Low levels of a Coulomb potential with core polarization, bounded by tangent power laws

In the continuum in three dimensions, H = −½∇² + V(r) in atomic units, with V(r) = −1/r − 10/(r² + 4)². A level (n,ℓ) has n radial nodes and angular momentum ℓ. Bound (0,0), (0,1), (1,0), (0,2), (1,1), (0,3), (1,2), (0,4) and (2,1), with errors relative to each level's binding energy.

Bounds are rounded outwards (lower ones down, upper ones up). Errors and gaps come from the printed numbers.

Here V′ = 1/r² + 40r/(4 + r²)³ is positive, and V″ = −2/r³ + 40/(4 + r²)³ − 240r²/(4 + r²)⁴. If V is a convex function of h(r), each tangent c + a h lies below V and bounds every level from below, by min–max. Concavity gives upper bounds. Any contact radius t is valid. The tables round the best t, and give the tangent's a and c, the level in the potential a h, and the bound that results. Errors are measured from the middle of the node count's intervals, in the last table.

For h = r², rV″ − V′ = −3/r² − 240r³/(4 + r²)⁴ is negative, so V is concave in h. Then a = 0.5/t³ + 20/(4 + t²)³ and c = −1.5/t − 10/(4 + t²)² − 20t²/(4 + t²)³. The oscillator gives E ≤ c + M√(0.5a), with M = 4n + 2ℓ + 3. This is best where t³V′ = t + 40t⁴/(4 + t²)³ equals 0.25M².
level | M | t | a | c | level of a h | upper | error
(0,0) | 3 | 1.46 | 0.24742 | −1.4783 | 1.0552 | −0.423 | 49%
(0,1) | 5 | 5.3 | 0.003964 | −0.3097 | 0.2226 | −0.087 | 53%
(1,0) | 7 | 12 | 0.0002955 | −0.1263 | 0.0851 | −0.041 | 75%
(0,2) | 7 | 12 | 0.0002955 | −0.12634 | 0.08509 | −0.0412 | 31%
(1,1) | 9 | 20 | 0.00006280 | −0.07518 | 0.05043 | −0.0247 | 64%
(0,3) | 9 | 20 | 0.00006280 | −0.07518 | 0.05043 | −0.0247 | 22%
(1,2) | 11 | 30 | 0.00001855 | −0.05004 | 0.03350 | −0.0165 | 50%
(0,4) | 11 | 30 | 0.00001855 | −0.05004 | 0.03350 | −0.0165 | 18%
(2,1) | 13 | 42 | 6.752×10⁻⁶ | −0.03572 | 0.02389 | −0.0118 | 67%

For h = −1/r^(3/2), rV″ + 5V′/2 = 0.5/r² + 140r/(4 + r²)³ − 240r³/(4 + r²)⁴ is positive, so V is convex in h. Then a = 2√t (1 + 40t³/(4 + t²)³)/3 and c = −1/(3t) − 10/(4 + t²)² + 80t²/(3(4 + t²)³). By scaling, E ≥ c + 0.5ε(2a)⁴, where ε is a node-count bound for −∇² − 1/r^(3/2).
level | ε | t | a | c | level of a h | lower | error
(0,0) | −0.29863 | 0.63 | 0.59141 | −0.9218 | −0.2923 | −1.215 | 45%
(0,1) | −0.0026538 | 2.1 | 1.568 | −0.1024 | −0.1283 | −0.231 | 25%
(1,0) | −0.011156 | 1.39 | 1.1905 | −0.2772 | −0.1793 | −0.457 | 175%
(0,2) | −0.00019705 | 7.5 | 1.9666 | −0.04034 | −0.02358 | −0.0640 | 7.4%
(1,1) | −0.00043492 | 5.3 | 1.8114 | −0.04994 | −0.03746 | −0.0874 | 29%
(0,3) | −0.000032362 | 14.6 | 2.578 | −0.02249 | −0.01144 | −0.0340 | 7.6%
(1,2) | −0.000055882 | 12.1 | 2.3673 | −0.02684 | −0.01404 | −0.0409 | 24%
(0,4) | −0.0000080925 | 23 | 3.207 | −0.01443 | −0.00685 | −0.0213 | 6.2%
(2,1) | −0.00011355 | 9.4 | 2.130 | −0.03364 | −0.01870 | −0.0524 | 46%

For h = −1/√r, rV″ + 3V′/2 = −0.5/r² + 100r/(4 + r²)³ − 240r³/(4 + r²)⁴ is negative, so V is concave in h. Then a = 2/√t + 80t^(5/2)/(4 + t²)³ and c = 1/t − 10/(4 + t²)² + 80t²/(4 + t²)³. By scaling, E ≤ c + 0.5ε(2a)^(4/3), where ε is a node-count bound for −∇² − 1/√r.
level | ε | t | a | c | level of a h | upper | error
(0,0) | −0.43804 | 0.97 | 2.6453 | 1.2453 | −2.0191 | −0.773 | 7.7%
(0,1) | −0.28661 | 3 | 1.7223 | 0.6019 | −0.7455 | −0.143 | 22%
(1,0) | −0.2632 | 4.7 | 1.1383 | 0.2976 | −0.3941 | −0.096 | 42%
(0,2) | −0.2215 | 9.3 | 0.68430 | 0.11564 | −0.16829 | −0.0526 | 12%
(1,1) | −0.2098 | 11.1 | 0.61625 | 0.09426 | −0.13862 | −0.0443 | 35%
(0,3) | −0.184 | 16.8 | 0.4919 | 0.06036 | −0.09002 | −0.0296 | 6.3%
(1,2) | −0.17681 | 19 | 0.46142 | 0.05315 | −0.07943 | −0.0262 | 20%
(0,4) | −0.15917 | 26 | 0.393109 | 0.038612 | −0.057750 | −0.01913 | 4.6%
(2,1) | −0.16941 | 22 | 0.42796 | 0.04575 | −0.06884 | −0.0230 | 36%

A validated node count gives the true levels. They are shown with the gap between the best bounds above, the uncertified mean radius, and the local power 1 + rV″/V′ there:
level | E between | envelope gap | ⟨r⟩ | power
(0,0) | −0.8373 and −0.8372 | 53% | 1.19 | −0.57
(0,1) | −0.1845 and −0.1844 | 48% | 3.51 | −1.44
(1,0) | −0.1660 and −0.1659 | 218% | 4.73 | −1.39
(0,2) | −0.05958 and −0.05957 | 19% | 9.51 | −1.11
(1,1) | −0.06778 and −0.06777 | 64% | 10.3 | −1.09
(0,3) | −0.03160 and −0.03159 | 14% | 17.7 | −1.02
(1,2) | −0.03295 and −0.03294 | 45% | 19.7 | −1.01
(0,4) | −0.020050 and −0.020049 | 11% | 27.4 | −1.01
(2,1) | −0.03592 and −0.03591 | 82% | 20.0 | −1.01

Of the eight steps between these levels in order of energy, the envelopes prove (0,0) < (0,1), (1,0) < (1,1), (0,2) < (2,1) and (0,3) < (0,4). Concavity in r² itself (Baumgartner–Grosse–Martin) puts (1,0) below (0,2), (1,1) below (0,3) and (1,2) below (0,4), in fact by 0.11, 0.036 and 0.013.